# Completing a square for each off-diagonal term: 4 electrons in 3 orbitals of NiCl(CO)₃⁻ with its Ni–C7 bond stretched to 2.80 Å

NiCl(CO)₃⁻, square planar at the metal, with its Ni–C7 bond stretched from 1.76 to 2.80 Å. Bond lengths in Å: C5–O6 1.15. We keep 4 electrons in 3 localized RHF/6-31G orbitals, and freeze the other 84. Filled in the mean field: 1 = p(O6), 2 = p(C3) + p(C5). Empty: 3 = p(C3) − p(C5) + p(O6). Only the repulsion integrals that round to at least 20 millihartree in size are kept, and the mean field of the others is included in h.

H = Σ h_pq E_pq + ½ Σ (pq|rs) (E_pq E_rs − δ_qr E_ps), where E_pq = a†_p↑ a_q↑ + a†_p↓ a_q↓. It is defined by these rounded integrals, in units of 5 millihartree, with h_pq = h_qp and (pq|rs) = (qp|rs) = (rs|pq). Any others are zero.
h11 = −305, h22 = −177, h33 = −170, h12 = −32, h13 = −19, h23 = 23
(11|11) = 132, (11|22) = 43, (11|33) = 72, (22|22) = 59, (22|33) = 61, (33|33) = 78
(13|13) = 17, (23|23) = 17
(11|12) = 9, (11|13) = 27, (11|23) = −14, (22|13) = −8, (22|23) = 5, (33|12) = 5, (33|23) = −4
(12|23) = −7

Proved bounds are rounded outwards, the gaps between them come from the printed numbers, and a number after “at most” is rounded up. Means, estimates and other approximate numbers below are rounded one at a time, so a list of them can miss its exact total in the last digit, and one that shows as zero may just be small. The bounds and gains that are used to compare choices come from unrounded coefficients, so a proof with rounded ones can differ from them. Choices that are combined are tuned again together, so their gains do not simply add.

The aim is to bound the lowest energy E with two up and two down electrons from below, by using the Cauchy–Schwarz inequality to trade every term that moves electrons for terms that only count them.

## A trial state

H is small enough to diagonalize numerically, so we use the ground state and its energy to choose a short trial state, allowing up to nine configurations and 30 determinants in all. For an upper bound, mix these configurations, where |↑↓2⟩ means a†_1↑ a†_2↓ a†_3↑ a†_3↓ acting on the vacuum, and so on:
φ1 = |220⟩
φ2 = |202⟩
φ3 = |022⟩
φ4 = |↑↓2⟩ − |↓↑2⟩
φ5 = |2↑↓⟩ − |2↓↑⟩
The determinant |220⟩ has the energy −2·305 − 2·177 + 132 + 59 + 4·43 = −601. By the Slater–Condon rules, the lower triangle of ⟨φi|H + 601|φj⟩ is
φ1: 0
φ2: 17, 115
φ3: 17, 0, 254
φ4: 0, −26, −44, 264
φ5: 0, −18, 0, −28, 134
Take ψ = 100 φ1 − 15 φ2 − 7 φ3 − 3 φ4 − 3 φ5. Then ⟨ψ|H + 601|ψ⟩ = −39209 and ⟨ψ|ψ⟩ = 10310, so E ≤ −601 − 39209/10310 ≤ −604.80.

## The terms to pay for

Write a1 = a_1↑ and b1 = a_1↓, x1 = a1†a1 and y1 = b1†b1 for their occupations, x1′ = 1 − x1, and so on. Let D be the part of H that is diagonal in these occupations. The ground state can be taken even or odd under reversing all spins. Then a term and its mirror image have the same mean, so we add their coefficients, and we average over each determinant and its mirror image. Measured from −601, D has the values
|220⟩ 0, |2↑↓⟩ 50, |↑2↓⟩ 94, |202⟩ 115, |↑↓2⟩ 132, |022⟩ 254

The amplitude of a single hop can depend on the other occupations. Wherever the hop can act, we can rewrite it by using x + x′ = 1 and the fixed numbers of electrons: the x′ add up to 1 and the y′ add up to 1. We choose the form whose pieces will be cheapest, which usually means factors that are rarely 1 in ψ:
a2†a1: −64 + 18 y1 + 10 x3 + 10 y3 becomes −44 y1′ − 26 y2′ − 36 y3′
a3†a1: −38 + 54 y1 − 2 x2 − 16 y2 becomes −56 y1′ + 14 y2′ − 2 y3′
a3†a2: 46 − 28 x1 − 28 y1 + 10 y2 − 8 y3 becomes 20 y1′ − 18 y2′

The rest of H is then Σ t (X + X†), with these terms.

| term | X | t | 2t ⟨X⟩ in ψ |
| --- | --- | --- | --- |
| 1 | a1†b3†b2a2 | −14 | 0.00 |
| 2 | a1†b3†b1a3 | 17 | 0.00 |
| 3 | a2†b3†b2a1 | −14 | −0.02 |
| 4 | a2†b3†b2a3 | 17 | 0.03 |
| 5 | a3†b3†b1a1 | 17 | −2.31 |
| 6 | a3†b3†b2a2 | 17 | −4.95 |
| 7 | y1′a2†a1 | −44 | −0.18 |
| 8 | y2′a2†a1 | −26 | −0.23 |
| 9 | y3′a2†a1 | −36 | 0.00 |
| 10 | y1′a3†a1 | −56 | 0.00 |
| 11 | y2′a3†a1 | 14 | −0.02 |
| 12 | y3′a3†a1 | −2 | 0.00 |
| 13 | y1′a3†a2 | 20 | 0.00 |
| 14 | y2′a3†a2 | −18 | −0.16 |

## Choosing how to factor each term

If X = ±A†B, and α and β are positive with αβ ≥ t², then
α A†A + β B†B + t (X + X†) = (αA ± tB)†(αA ± tB)/α + (β − t²/α) B†B ≥ 0.
So the term can be traded for −α A†A − β B†B, which is diagonal. In a state where these two have the means p and q, the best ratio is α/β = q/p, and the trade costs 2|t| √(pq). We want the factoring with the smallest pq, among those with at most two fermion operators in each factor. To estimate p and q, use ψ, adding 0.001 to the probability of every determinant, without normalizing again, so that none is free.

Term 1, a1†b3†b2a2:
(b3a1)†(b2a2): ⟨x1y3⟩ ≈ 0.0276 and ⟨x2y2⟩ ≈ 0.9787, which costs about 4.60
−(b2†a1)†(b3†a2): ⟨x1y2′⟩ ≈ 0.0247 and ⟨x2y3′⟩ ≈ 0.9719, which costs about 4.34
(a2†a1)†(b3†b2): ⟨x1x2′⟩ ≈ 0.02657 and ⟨y2y3′⟩ ≈ 0.97381, which costs about 4.50
(b2†b3)†(a1†a2): ⟨y2′y3⟩ ≈ 0.0266 and ⟨x1′x2⟩ ≈ 0.0086, which costs about 0.42
−(a2†b3)†(a1†b2): ⟨x2′y3⟩ ≈ 0.0247 and ⟨x1′y2⟩ ≈ 0.0068, which costs about 0.36
(a2†b2†)†(a1†b3†): ⟨x2′y2′⟩ ≈ 0.023 and ⟨x1′y3′⟩ ≈ 0.001, which costs about 0.13
Take (a2†b2†)†(a1†b3†).

Term 5, a3†b3†b1a1:
(b3a3)†(b1a1): ⟨x3y3⟩ ≈ 0.0323 and ⟨x1y1⟩ ≈ 0.9975, which costs about 6.10
−(b1†a3)†(b3†a1): ⟨x3y1′⟩ ≈ 0.00763 and ⟨x1y3′⟩ ≈ 0.97281, which costs about 2.93
(a1†a3)†(b3†b1): ⟨x1′x3⟩ ≈ 0.00863 and ⟨y1y3′⟩ ≈ 0.97381, which costs about 3.12
(b1†b3)†(a3†a1): ⟨y1′y3⟩ ≈ 0.00863 and ⟨x1x3′⟩ ≈ 0.97381, which costs about 3.12
−(a1†b3)†(a3†b1): ⟨x1′y3⟩ ≈ 0.00763 and ⟨x3′y1⟩ ≈ 0.97281, which costs about 2.93
(a1†b1†)†(a3†b3†): ⟨x1′y1′⟩ ≈ 0.00575 and ⟨x3′y3′⟩ ≈ 0.97093, which costs about 2.54
Take (a1†b1†)†(a3†b3†).

Term 6, a3†b3†b2a2:
(b3a3)†(b2a2): ⟨x3y3⟩ ≈ 0.0323 and ⟨x2y2⟩ ≈ 0.9787, which costs about 6.05
−(b2†a3)†(b3†a2): ⟨x3y2′⟩ ≈ 0.0247 and ⟨x2y3′⟩ ≈ 0.9719, which costs about 5.27
(a2†a3)†(b3†b2): ⟨x2′x3⟩ ≈ 0.0266 and ⟨y2y3′⟩ ≈ 0.9738, which costs about 5.47
(b2†b3)†(a3†a2): ⟨y2′y3⟩ ≈ 0.0266 and ⟨x2x3′⟩ ≈ 0.9738, which costs about 5.47
−(a2†b3)†(a3†b2): ⟨x2′y3⟩ ≈ 0.0247 and ⟨x3′y2⟩ ≈ 0.9719, which costs about 5.27
(a2†b2†)†(a3†b3†): ⟨x2′y2′⟩ ≈ 0.0228 and ⟨x3′y3′⟩ ≈ 0.9709, which costs about 5.06
Take (a2†b2†)†(a3†b3†).

Term 9, y3′a2†a1:
(b3†a2)†(b3†a1): ⟨x2y3′⟩ ≈ 0.9719 and ⟨x1y3′⟩ ≈ 0.9728, which costs about 70.01
−(a1†b3†)†(a2†b3†): ⟨x1′y3′⟩ ≈ 0.001 and ⟨x2′y3′⟩ ≈ 0.002, which costs about 0.10
(y3′)†(a2†a1): ⟨y3′⟩ ≈ 0.97381 and ⟨x1x2′⟩ ≈ 0.02657, which costs about 11.58
(a1†a2)†(y3′): ⟨x1′x2⟩ ≈ 0.00863 and ⟨y3′⟩ ≈ 0.97381, which costs about 6.60
Take −(a1†b3†)†(a2†b3†).

Term 10, y1′a3†a1:
(b1†a3)†(b1†a1): ⟨x3y1′⟩ ≈ 0.00763 and ⟨x1y1′⟩ ≈ 0.00287, which costs about 0.52
−(a1†b1†)†(a3†b1†): ⟨x1′y1′⟩ ≈ 0.006 and ⟨x3′y1′⟩ ≈ 0.001, which costs about 0.27
(y1′)†(a3†a1): ⟨y1′⟩ ≈ 0.008626 and ⟨x1x3′⟩ ≈ 0.973805, which costs about 10.26
(a1†a3)†(y1′): ⟨x1′x3⟩ ≈ 0.00863 and ⟨y1′⟩ ≈ 0.00863, which costs about 0.97
Take −(a1†b1†)†(a3†b1†).

## Balancing the squares

Factor the other terms by the same rule. The bound will be the lowest value of what is left of D, so no determinant may be lowered too far. Each proof is tuned with a small margin for rounding and a slight preference for small α and β, which can lower its bound a little. With the ratios that suit ψ, |↑2↓⟩ would be left at about −93.1. Shifting the ratios numerically, to make the lowest value as high as possible, gives these.

| term | t | X | α A†A | β B†B | slack in ψ |
| --- | --- | --- | --- | --- | --- |
| 1 | −14 | (a2†b2†)†(a1†b3†) | 6.96 x2′y2′ | 28.2 x1′y3′ | 0.15 |
| 2 | 17 | (a3†b1†)†(a1†b3†) | 17 x3′y1′ | 17 x1′y3′ | 0.00 |
| 3 | −14 | (a1†b2†)†(a2†b3†) | 29.4 x1′y2′ | 6.67 x2′y3′ | 0.01 |
| 4 | 17 | (a3†b2†)†(a2†b3†) | 17 x3′y2′ | 17 x2′y3′ | 0.06 |
| 5 | 17 | (a1†b1†)†(a3†b3†) | 181 x1′y1′ | 1.6 x3′y3′ | 0.10 |
| 6 | 17 | (a2†b2†)†(a3†b3†) | 94.9 x2′y2′ | 3.05 x3′y3′ | 0.08 |
| 7 | −44 | −(a1†b1†)†(a2†b1†) | 23.19 x1′y1′ | 83.5 x2′y1′ | 0.00 |
| 8 | −26 | −(a1†b2†)†(a2†b2†) | 94.4 x1′y2′ | 7.17 x2′y2′ | 0.01 |
| 9 | −36 | −(a1†b3†)†(a2†b3†) | 42 x1′y3′ | 30.86 x2′y3′ | 0.03 |
| 10 | −56 | −(a1†b1†)†(a3†b1†) | 53.16 x1′y1′ | 59 x3′y1′ | 0.25 |
| 11 | 14 | −(a1†b2†)†(a3†b2†) | 29.4 x1′y2′ | 6.67 x3′y2′ | 0.01 |
| 12 | −2 | −(a1†b3†)†(a3†b3†) | 22 x1′y3′ | 0.19 x3′y3′ | 0.18 |
| 13 | 20 | −(a2†b1†)†(a3†b1†) | 35.9 x2′y1′ | 11.15 x3′y1′ | 0.03 |
| 14 | −18 | −(a2†b2†)†(a3†b2†) | 10.42 x2′y2′ | 31.1 x3′y2′ | 0.10 |

What is left of D is
|220⟩ −4.84, |2↑↓⟩ −4.65, |↑2↓⟩ −4.175, |202⟩ −4.45, |↑↓2⟩ −4.3, |022⟩ −3.35
Its lowest value gives E ≥ −601 − 4.84 = −605.84. That is at most 1.04 below the upper bound. The slacks in the table account for 1.01, and determinants that are left above the lowest for 0.02. Rounding accounts for the remaining 0.01.

## Looking for better squares

No ratios can do much better with these squares, because they can't rule out a mixture of determinants with about these probabilities, each including its mirror image, in which the terms lower the energy by as much as the squares allow:
|220⟩ 0.925, |2↑↓⟩ 0.019, |↑2↓⟩ 0.014, |202⟩ 0.029, |↑↓2⟩ 0.0044, |022⟩ 0.0080
These are rounded, and any under 0.000001 are left out, so they may not add up to exactly 1.

A new square can help only if it rules that mixture out.
- Another factoring can help only if its pq is smaller for the mixture.
- Putting 1 = a†a + aa† between A† and B, for any spin orbital, gives factors with one more fermion operator, which lower fewer determinants.
- A square of two products lets its term lower the energy, whatever its sign in ψ. If the term doesn't really lower the energy, add a third product that cancels the other two on ψ. Its cross terms change other terms' coefficients.

For each term, we scan all the other factorings, and all the ways to insert 1 just once in its present factoring, to find which cost least for the mixture. We also scan the terms' factors for a third product that cancels well. The candidates are the most promising few of each kind, judged by their costs and by the terms' signs in ψ.

With the best unrounded ratios, the squares so far give about −605.78. Here are the candidates that the scan picks, with costs from the unrounded probabilities, and each with the rise from that when all the ratios are balanced again (computed, not proved).
1. Factor some of term 4 as −(b2†a2)†(b3†a3). Its cost for the mixture goes from 0.33 to 0.48. Rise: 0.00.
2. Square a3†b2† + a2†b3† − 2 a1†b2† for term 4. That term's full cost for the mixture is 0.33, and it contributes 0.03 in ψ. Rise: 0.15.
3. Square a1†b3† + a2†b3† − a1†b2† for term 9. That term's full cost for the mixture is 0.60, and it contributes 0.00 in ψ. Rise: 0.17.
4. Square a1†b1† + a3†b1† + 2.3 a2†b1† for term 10. That term's full cost for the mixture is 0.85, and it contributes 0.00 in ψ. Rise: 0.00.
5. Factor some of term 14 as (b2†a3)†(b2†a2). Its cost for the mixture goes from 0.61 to 0.70. Rise: 0.00.
We add them in turn, largest rise first, and keep up to four that each gain more than 0.03 plus 6% of the gap to the upper bound, both alone and on top of those already kept. If together they close less than 15% of that gap, we keep none.
Take candidate 3, for a bound of about −605.61.

We scan again, and try five candidates, but none raises the bound by as much as 0.01 (computed, not proved).

## The improved proof

With |A|² = A†A, subtract
14|a1†b3† + a2†b3† − a1†b2†|², which takes 14 x1′y3′ + 14 x2′y3′ + 14 x1′y2′ from D
That leaves t = 0 for term 3, t = −22 for term 9 and t = 6 for term 13.

| term | t | X | α A†A | β B†B | slack in ψ |
| --- | --- | --- | --- | --- | --- |
| 1 | −14 | (a2†b2†)†(a1†b3†) | 6.33 x2′y2′ | 31 x1′y3′ | 0.14 |
| 2 | 17 | (a3†b1†)†(a1†b3†) | 17 x3′y1′ | 17 x1′y3′ | 0.00 |
| 4 | 17 | (a3†b2†)†(a2†b3†) | 17 x3′y2′ | 17 x2′y3′ | 0.06 |
| 5 | 17 | (a1†b1†)†(a3†b3†) | 189 x1′y1′ | 1.53 x3′y3′ | 0.07 |
| 6 | 17 | (a2†b2†)†(a3†b3†) | 97.9 x2′y2′ | 2.96 x3′y3′ | 0.06 |
| 7 | −44 | −(a1†b1†)†(a2†b1†) | 19.36 x1′y1′ | 100 x2′y1′ | 0.00 |
| 8 | −26 | −(a1†b2†)†(a2†b2†) | 114 x1′y2′ | 5.93 x2′y2′ | 0.00 |
| 9 | −22 | −(a1†b3†)†(a2†b3†) | 24.8 x1′y3′ | 19.52 x2′y3′ | 0.02 |
| 10 | −56 | −(a1†b1†)†(a3†b1†) | 48.93 x1′y1′ | 64.1 x3′y1′ | 0.23 |
| 11 | 14 | −(a1†b2†)†(a3†b2†) | 31.5 x1′y2′ | 6.23 x3′y2′ | 0.01 |
| 12 | −2 | −(a1†b3†)†(a3†b3†) | 25 x1′y3′ | 0.16 x3′y3′ | 0.16 |
| 13 | 6 | −(a2†b1†)†(a3†b1†) | 11.9 x2′y1′ | 3.03 x3′y1′ | 0.01 |
| 14 | −18 | −(a2†b2†)†(a3†b2†) | 9.18 x2′y2′ | 35.3 x3′y2′ | 0.07 |

What is left of D is
|220⟩ −4.65, |2↑↓⟩ −4.525, |↑2↓⟩ −3.965, |202⟩ −4.34, |↑↓2⟩ −3.7, |022⟩ −3.29
Its lowest value gives E ≥ −601 − 4.65 = −605.65. That is at most 0.85 below the upper bound. The slacks in the table account for 0.83, the squares of three products for 0.00, and determinants that are left above the lowest for 0.02.

## Result

So −605.65 ≤ E ≤ −604.80 is proved for this Hamiltonian. The window is 0.85 wide (about 4.3 millihartree), against the 3.8 by which the upper bound lies below the lowest determinant. Diagonalizing in floating point gives E ≈ −604.81, which isn't part of the proof.

# The same method for 4 electrons in 4 orbitals of ketene with its C1–C2–O angle at 165°

Ketene (C₂H₂O, SMILES C=C=O, with its heavy atoms numbered from the left), with its C1–C2–O angle set to 165°. It lies in the xy plane. Bond lengths in Å: C1–C2 1.29; C2–O 1.16. We keep 4 electrons in 4 localized RHF/6-31G orbitals, and freeze the other 18. Filled in the mean field: 1 = π(C2–O), 2 = πz(C1–C2). Empty: 3 = π*(C2–O), 4 = πz*(C1–C2–O). Only the repulsion integrals that round to at least 20 millihartree in size are kept, and the mean field of the others is included in h.

H = Σ h_pq E_pq + ½ Σ (pq|rs) (E_pq E_rs − δ_qr E_ps), where E_pq = a†_p↑ a_q↑ + a†_p↓ a_q↓. It is defined by these rounded integrals, in units of 10 millihartree, with h_pq = h_qp and (pq|rs) = (qp|rs) = (rs|pq). Any others are zero.
h11 = −180, h22 = −151, h33 = −143, h44 = −130, h13 = −3, h24 = 16
(11|11) = 60, (11|22) = 30, (11|33) = 53, (11|44) = 40, (22|22) = 47, (22|33) = 38, (22|44) = 45, (33|33) = 57, (33|44) = 46, (44|44) = 50
(13|13) = 15, (24|24) = 12, (34|34) = 2
(11|13) = −11, (11|24) = −9, (22|13) = 7, (22|24) = 2, (33|13) = 2, (33|24) = −10, (44|13) = 4, (44|24) = −4

The aim is to bound the lowest energy E with two up and two down electrons from below, by using the Cauchy–Schwarz inequality to trade every term that moves electrons for terms that only count them.

## A trial state

H is small enough to diagonalize numerically, so we use the ground state and its energy to choose a short trial state, allowing up to nine configurations and 30 determinants in all. For an upper bound, mix these configurations, where |↑2↓0⟩ means a†_1↑ a†_2↑ a†_2↓ a†_3↓ acting on the vacuum, and so on:
φ1 = |2200⟩
φ2 = |0220⟩
φ3 = |2002⟩
φ4 = |↑2↓0⟩ − |↓2↑0⟩
φ5 = |0022⟩
φ6 = |↑0↓2⟩ − |↓0↑2⟩
The determinant |2200⟩ has the energy −2·180 − 2·151 + 60 + 47 + 4·30 = −435. By the Slater–Condon rules, the lower triangle of ⟨φi|H + 435|φj⟩ is
φ1: 0
φ2: 15, 103
φ3: 12, 0, 85
φ4: 0, 26, 0, 122
φ5: 0, 12, 15, 0, 176
φ6: 0, 0, −12, 24, 14, 280
Take ψ = 100 φ1 − 15 φ2 − 14 φ3 + 3 φ4 + 2 φ5 − φ6. Then ⟨ψ|H + 435|ψ⟩ = −41119 and ⟨ψ|ψ⟩ = 10445, so E ≤ −435 − 41119/10445 ≤ −438.93.

## The terms to pay for

The ground state can be taken even or odd under reversing all spins. Then a term and its mirror image have the same mean, so we add their coefficients, and we average over each determinant and its mirror image. Measured from −435, D has the values
|2200⟩ 0, |2↑↓0⟩ 30, |2↑0↓⟩ 39, |↑2↓0⟩ 46, |↑20↓⟩ 48, |↑↓↑↓⟩ 56, |↑↓20⟩ 72, |20↑↓⟩ 79, |↑↑↓↓⟩ 81, |↑↓02⟩ 82, |↑↓↓↑⟩ 83, |2002⟩ 85, |2020⟩ 88, |0220⟩ 103, |02↑↓⟩ 107, |↑02↓⟩ 117, |↑0↓2⟩ 125, |0202⟩ 126, |0↑2↓⟩ 136, |0↑↓2⟩ 137, |0022⟩ 176

The amplitude of a single hop can depend on the other occupations. Wherever the hop can act, we can rewrite it by using x + x′ = 1 and the fixed numbers of electrons: the x add up to 2 and the y add up to 2. We choose the form whose pieces will be cheapest, which usually means factors that are rarely 1 in ψ:
a3†a1: −6 − 22 y1 + 14 x2 + 14 y2 + 4 y3 + 8 x4 + 8 y4 becomes 26 y1′ − 6 x2′ − 10 y2′ + 4 y4
a4†a2: 32 − 18 x1 − 18 y1 + 4 y2 − 20 x3 − 20 y3 − 8 y4 becomes −2 x1′ − 22 y2′ − 2 y3 + 10 y4

The rest of H is then Σ t (X + X†), with these terms.

| term | X | t | 2t ⟨X⟩ in ψ |
| --- | --- | --- | --- |
| 1 | a1†b3†b1a3 | 15 | 0.03 |
| 2 | a2†b4†b2a4 | 12 | 0.00 |
| 3 | a3†b3†b1a1 | 15 | −4.39 |
| 4 | a3†b4†b3a4 | 2 | 0.00 |
| 5 | a4†b4†b2a2 | 12 | −3.30 |
| 6 | a4†b4†b3a3 | 2 | 0.00 |
| 7 | y1′a3†a1 | 26 | −0.23 |
| 8 | x2′a3†a1 | −6 | −0.01 |
| 9 | y2′a3†a1 | −10 | −0.02 |
| 10 | y4a3†a1 | 4 | 0.01 |
| 11 | x1′a4†a2 | −2 | 0.00 |
| 12 | y2′a4†a2 | −22 | 0.00 |
| 13 | y3a4†a2 | −2 | 0.00 |
| 14 | y4a4†a2 | 10 | 0.00 |

## Choosing how to factor each term

Term 1, a1†b3†b1a3:
(b3a1)†(b1a3): ⟨x1y3⟩ ≈ 0.010 and ⟨x3y1⟩ ≈ 0.010, which costs about 0.30
−(b1†a1)†(b3†a3): ⟨x1y1′⟩ ≈ 0.010 and ⟨x3y3′⟩ ≈ 0.010, which costs about 0.30
(a3†a1)†(b3†b1): ⟨x1x3′⟩ ≈ 0.989 and ⟨y1y3′⟩ ≈ 0.989, which costs about 29.67
(b1†b3)†(a1†a3): ⟨y1′y3⟩ ≈ 0.035 and ⟨x1′x3⟩ ≈ 0.035, which costs about 1.05
−(a3†b3)†(a1†b1): ⟨x3′y3⟩ ≈ 0.010 and ⟨x1′y1⟩ ≈ 0.010, which costs about 0.30
(a3†b1†)†(a1†b3†): ⟨x3′y1′⟩ ≈ 0.010 and ⟨x1′y3′⟩ ≈ 0.010, which costs about 0.30
Take (b3a1)†(b1a3).

Term 3, a3†b3†b1a1:
(b3a3)†(b1a1): ⟨x3y3⟩ ≈ 0.031 and ⟨x1y1⟩ ≈ 0.985, which costs about 5.24
−(b1†a3)†(b3†a1): ⟨x3y1′⟩ ≈ 0.031 and ⟨x1y3′⟩ ≈ 0.985, which costs about 5.24
(a1†a3)†(b3†b1): ⟨x1′x3⟩ ≈ 0.0349 and ⟨y1y3′⟩ ≈ 0.9891, which costs about 5.57
(b1†b3)†(a3†a1): ⟨y1′y3⟩ ≈ 0.0349 and ⟨x1x3′⟩ ≈ 0.9891, which costs about 5.57
−(a1†b3)†(a3†b1): ⟨x1′y3⟩ ≈ 0.031 and ⟨x3′y1⟩ ≈ 0.985, which costs about 5.24
(a1†b1†)†(a3†b3†): ⟨x1′y1′⟩ ≈ 0.031 and ⟨x3′y3′⟩ ≈ 0.985, which costs about 5.24
Take (b3a3)†(b1a1).

Term 5, a4†b4†b2a2:
(b4a4)†(b2a2): ⟨x4y4⟩ ≈ 0.0283 and ⟨x2y2⟩ ≈ 0.9897, which costs about 4.02
−(b2†a4)†(b4†a2): ⟨x4y2′⟩ ≈ 0.0283 and ⟨x2y4′⟩ ≈ 0.9897, which costs about 4.02
(a2†a4)†(b4†b2): ⟨x2′x4⟩ ≈ 0.0313 and ⟨y2y4′⟩ ≈ 0.9927, which costs about 4.23
(b2†b4)†(a4†a2): ⟨y2′y4⟩ ≈ 0.0313 and ⟨x2x4′⟩ ≈ 0.9927, which costs about 4.23
−(a2†b4)†(a4†b2): ⟨x2′y4⟩ ≈ 0.0283 and ⟨x4′y2⟩ ≈ 0.9897, which costs about 4.02
(a2†b2†)†(a4†b4†): ⟨x2′y2′⟩ ≈ 0.0283 and ⟨x4′y4′⟩ ≈ 0.9897, which costs about 4.02
Take (b4a4)†(b2a2).

Term 7, y1′a3†a1:
(b1†a3)†(b1†a1): ⟨x3y1′⟩ ≈ 0.0309 and ⟨x1y1′⟩ ≈ 0.0100, which costs about 0.91
−(a1†b1†)†(a3†b1†): ⟨x1′y1′⟩ ≈ 0.0309 and ⟨x3′y1′⟩ ≈ 0.0100, which costs about 0.91
(y1′)†(a3†a1): ⟨y1′⟩ ≈ 0.0409 and ⟨x1x3′⟩ ≈ 0.9891, which costs about 10.46
(a1†a3)†(y1′): ⟨x1′x3⟩ ≈ 0.0349 and ⟨y1′⟩ ≈ 0.0409, which costs about 1.96
Take (b1†a3)†(b1†a1).

Term 9, y2′a3†a1:
(b2†a3)†(b2†a1): ⟨x3y2′⟩ ≈ 0.0095 and ⟨x1y2′⟩ ≈ 0.0279, which costs about 0.33
−(a1†b2†)†(a3†b2†): ⟨x1′y2′⟩ ≈ 0.0095 and ⟨x3′y2′⟩ ≈ 0.0279, which costs about 0.33
(y2′)†(a3†a1): ⟨y2′⟩ ≈ 0.0373 and ⟨x1x3′⟩ ≈ 0.9891, which costs about 3.84
(a1†a3)†(y2′): ⟨x1′x3⟩ ≈ 0.035 and ⟨y2′⟩ ≈ 0.037, which costs about 0.72
Take (b2†a3)†(b2†a1).

## Balancing the squares

Factor the other terms by the same rule. With the ratios that suit ψ, |↑↓20⟩ would be left at about −89.0. Shifting the ratios numerically, to make the lowest value as high as possible, gives these.

| term | t | X | α A†A | β B†B | slack in ψ |
| --- | --- | --- | --- | --- | --- |
| 1 | 15 | (b3a1)†(b1a3) | 15 x1y3 | 15 x3y1 | 0.06 |
| 2 | 12 | (b4a2)†(b2a4) | 12 x2y4 | 12 x4y2 | 0.00 |
| 3 | 15 | (b3a3)†(b1a1) | 29.7 x3y3 | 7.58 x1y1 | 3.66 |
| 4 | 2 | −(b3†a3)†(b4†a4) | 3.22 x3y3′ | 1.25 x4y4′ | 0.00 |
| 5 | 12 | (b4a4)†(b2a2) | 30.1 x4y4 | 4.79 x2y2 | 1.98 |
| 6 | 2 | −(b3†a4)†(b4†a3) | 2.56 x4y3′ | 1.57 x3y4′ | 0.08 |
| 7 | 26 | (b1†a3)†(b1†a1) | 31.5 x3y1′ | 21.47 x1y1′ | 0.48 |
| 8 | −6 | (a1†a2†)†(a2†a3†) | 21.4 x1′x2′ | 1.69 x2′x3′ | 0.03 |
| 9 | −10 | (b2†a3)†(b2†a1) | 5.62 x3y2′ | 17.8 x1y2′ | 0.32 |
| 10 | 4 | (b4a3)†(b4a1) | 14.8 x3y4 | 1.09 x1y4 | 0.04 |
| 11 | −2 | −(a1†a2†)†(a1†a4†) | 8.1 x1′x2′ | 0.5 x1′x4′ | 0.02 |
| 12 | −22 | (b2†a4)†(b2†a2) | 29.8 x4y2′ | 16.25 x2y2′ | 0.58 |
| 13 | −2 | (b3a4)†(b3a2) | 8.2 x4y3 | 0.49 x2y3 | 0.01 |
| 14 | 10 | (b4a4)†(b4a2) | 6.29 x4y4 | 15.9 x2y4 | 0.12 |

What is left of D is
|2200⟩ −12.37, |2↑↓0⟩ −12.245, |2↑0↓⟩ −8.85, |↑2↓0⟩ 12.585, |↑20↓⟩ 10.075, |↑↓↑↓⟩ −8.035, |↑↓20⟩ −12.185, |20↑↓⟩ 5.785, |↑↑↓↓⟩ −1.55, |↑↓02⟩ −12.05, |↑↓↓↑⟩ 11.55, |2002⟩ −11.91, |2020⟩ −4.27, |0220⟩ 34.45, |02↑↓⟩ 52.28, |↑02↓⟩ −11.81, |↑0↓2⟩ −9.165, |0202⟩ 42.36, |0↑2↓⟩ 15.76, |0↑↓2⟩ 12.5, |0022⟩ −9.51
Its lowest value gives E ≥ −435 − 12.37 = −447.37. That is at most 8.44 below the upper bound. The slacks in the table account for 7.38, and determinants that are left above the lowest for 1.06.

## Looking for better squares

No ratios can do much better with these squares, because they can't rule out a mixture of determinants with about these probabilities, each including its mirror image, in which the terms lower the energy by as much as the squares allow:
|2200⟩ 0.702, |2↑↓0⟩ 0.0038, |↑↓20⟩ 0.174, |↑↓02⟩ 0.087, |2002⟩ 0.023, |↑02↓⟩ 0.010
These are rounded, and any under 0.000001 are left out, so they may not add up to exactly 1.

With the best unrounded ratios, the squares so far give about −447.28. Here are the candidates that the scan picks, with costs from the unrounded probabilities, and each with the rise from that when all the ratios are balanced again (computed, not proved).
1. Insert x3 + x3′ in term 1, for −(a3†b3a1)†(x3b1). Its cost for the mixture goes from 2.82 to 0.40. Rise: 1.51.
2. Factor some of term 3 as (a1†b1†)†(a3†b3†). Its cost for the mixture goes from 10.99 to 0.00. Rise: 3.28.
3. Insert x1 + x1′ in term 3, for −(a1†b3a3)†(x1b1). Its cost for the mixture goes from 10.99 to 7.77. Rise: 2.82.
4. Factor some of term 7 as −(a1†b1†)†(a3†b1†). Its cost for the mixture goes from 5.80 to 0.00. Rise: 2.31.
5. Insert x1 + x1′ in term 7, for −(a1†b1†a3)†(x1b1†). Its cost for the mixture goes from 5.80 to 0.00. Rise: 2.31.
Take candidate 2, for a bound of about −444.00.

What can't be ruled out now is a mixture of determinants with about these probabilities, each including its mirror image, in which the terms lower the energy by as much as the squares allow:
|2200⟩ 0.776, |2↑↓0⟩ 0.0082, |2↑0↓⟩ 0.0036, |↑↓20⟩ 0.046, |↑↓02⟩ 0.122, |0↑2↓⟩ 0.0060, |0↑↓2⟩ 0.039
These are rounded, and any under 0.000001 are left out, so they may not add up to exactly 1.

With the best unrounded ratios, the squares so far give about −444.00. Here are the candidates that the scan picks, with costs from the unrounded probabilities, and each with the rise from that when all the ratios are balanced again (computed, not proved).
1. Insert x4 + x4′ in term 3, for (a1†b1†a4)†(a3†b3†a4) + (a1†a4†b1†)†(a3†a4†b3†). Its cost for the mixture goes from 6.05 to 3.61. Rise: 0.18.
2. Factor some of term 5 as (a2†b2†)†(a4†b4†). Its cost for the mixture goes from 8.47 to 0.00. Rise: 2.54.
3. Insert x1 + x1′ in term 5, for (b4a4a1)†(b2a2a1) + (a1†b4a4)†(a1†b2a2). Its cost for the mixture goes from 8.47 to 5.21. Rise: 1.61.
4. Factor some of term 12 as −(a2†b2†)†(a4†b2†). Its cost for the mixture goes from 4.17 to 0.00. Rise: 1.34.
5. Insert x2 + x2′ in term 12, for −(a2†b2†a4)†(x2b2†). Its cost for the mixture goes from 4.17 to 0.00. Rise: 1.39.
Take candidates 2 and 3, for a bound of about −441.08.

We allow only two rounds, so we stop here.

## The improved proof

| term | t | X | α A†A | β B†B | slack in ψ |
| --- | --- | --- | --- | --- | --- |
| 1 | 15 | (b3a1)†(b1a3) | 15 x1y3 | 15 x3y1 | 0.06 |
| 2 | 12 | (b4a2)†(b2a4) | 12 x2y4 | 12 x4y2 | 0.00 |
| 3 | 0.4 | (b3a3)†(b1a1) | 1.9 x3y3 | 0.09 x1y1 | 0.01 |
| 3 | 14.6 | (a1†b1†)†(a3†b3†) | 69.6 x1′y1′ | 3.07 x3′y3′ | 0.25 |
| 4 | 2 | −(b3†a3)†(b4†a4) | 1.63 x3y3′ | 2.46 x4y4′ | 0.00 |
| 5 | 8.3 | (a2†b2†)†(a4†b4†) | 33.5 x2′y2′ | 2.06 x4′y4′ | 0.39 |
| 5 | 3.7 | (b4a4a1)†(b2a2a1) | 14.8 x1x4y4 | 0.93 x1x2y2 | 0.18 |
| 5 | 3.7 | (a1†b4a4)†(a1†b2a2) | 1.91 x1′x4y4 | 7.17 x1′x2y2 | 0.14 |
| 6 | 2 | −(b3†a4)†(b4†a3) | 1.54 x4y3′ | 2.6 x3y4′ | 0.09 |
| 7 | 26 | (b1†a3)†(b1†a1) | 14.8 x3y1′ | 45.7 x1y1′ | 0.13 |
| 8 | −6 | (a1†a2†)†(a2†a3†) | 8.93 x1′x2′ | 4.04 x2′x3′ | 0.07 |
| 9 | −10 | (b2†a3)†(b2†a1) | 16.1 x3y2′ | 6.22 x1y2′ | 0.10 |
| 10 | 4 | (b4a3)†(b4a1) | 5.73 x3y4 | 2.8 x1y4 | 0.06 |
| 11 | −2 | −(a1†a2†)†(a1†a4†) | 1.61 x1′x2′ | 2.49 x1′x4′ | 0.06 |
| 12 | −22 | (b2†a4)†(b2†a2) | 18.84 x4y2′ | 25.7 x2y2′ | 0.36 |
| 13 | −2 | (b3a4)†(b3a2) | 2.41 x4y3 | 1.66 x2y3 | 0.04 |
| 14 | 10 | (b4a4)†(b4a2) | 5.99 x4y4 | 16.7 x2y4 | 0.12 |

What is left of D is
|2200⟩ −6.15, |2↑↓0⟩ −6.055, |2↑0↓⟩ −5.89, |↑2↓0⟩ −2.15, |↑20↓⟩ −5.72, |↑↓↑↓⟩ −4.865, |↑↓20⟩ −2.785, |20↑↓⟩ −2.815, |↑↑↓↓⟩ −4.775, |↑↓02⟩ −5.845, |↑↓↓↑⟩ −5.48, |2002⟩ −5.89, |2020⟩ −4.47, |0220⟩ 0.72, |02↑↓⟩ −5.71, |↑02↓⟩ −5.55, |↑0↓2⟩ −5.04, |0202⟩ −3.98, |0↑2↓⟩ −5.495, |0↑↓2⟩ −2.275, |0022⟩ −5.32
Its lowest value gives E ≥ −435 − 6.15 = −441.15. That is at most 2.22 below the upper bound. The slacks in the table account for 2.06, and determinants that are left above the lowest for 0.16.

## Result

So −441.15 ≤ E ≤ −438.93 is proved for this Hamiltonian. The window is 2.22 wide (about 22 millihartree), against the 3.93 by which the upper bound lies below the lowest determinant. Diagonalizing in floating point gives E ≈ −438.97, which isn't part of the proof.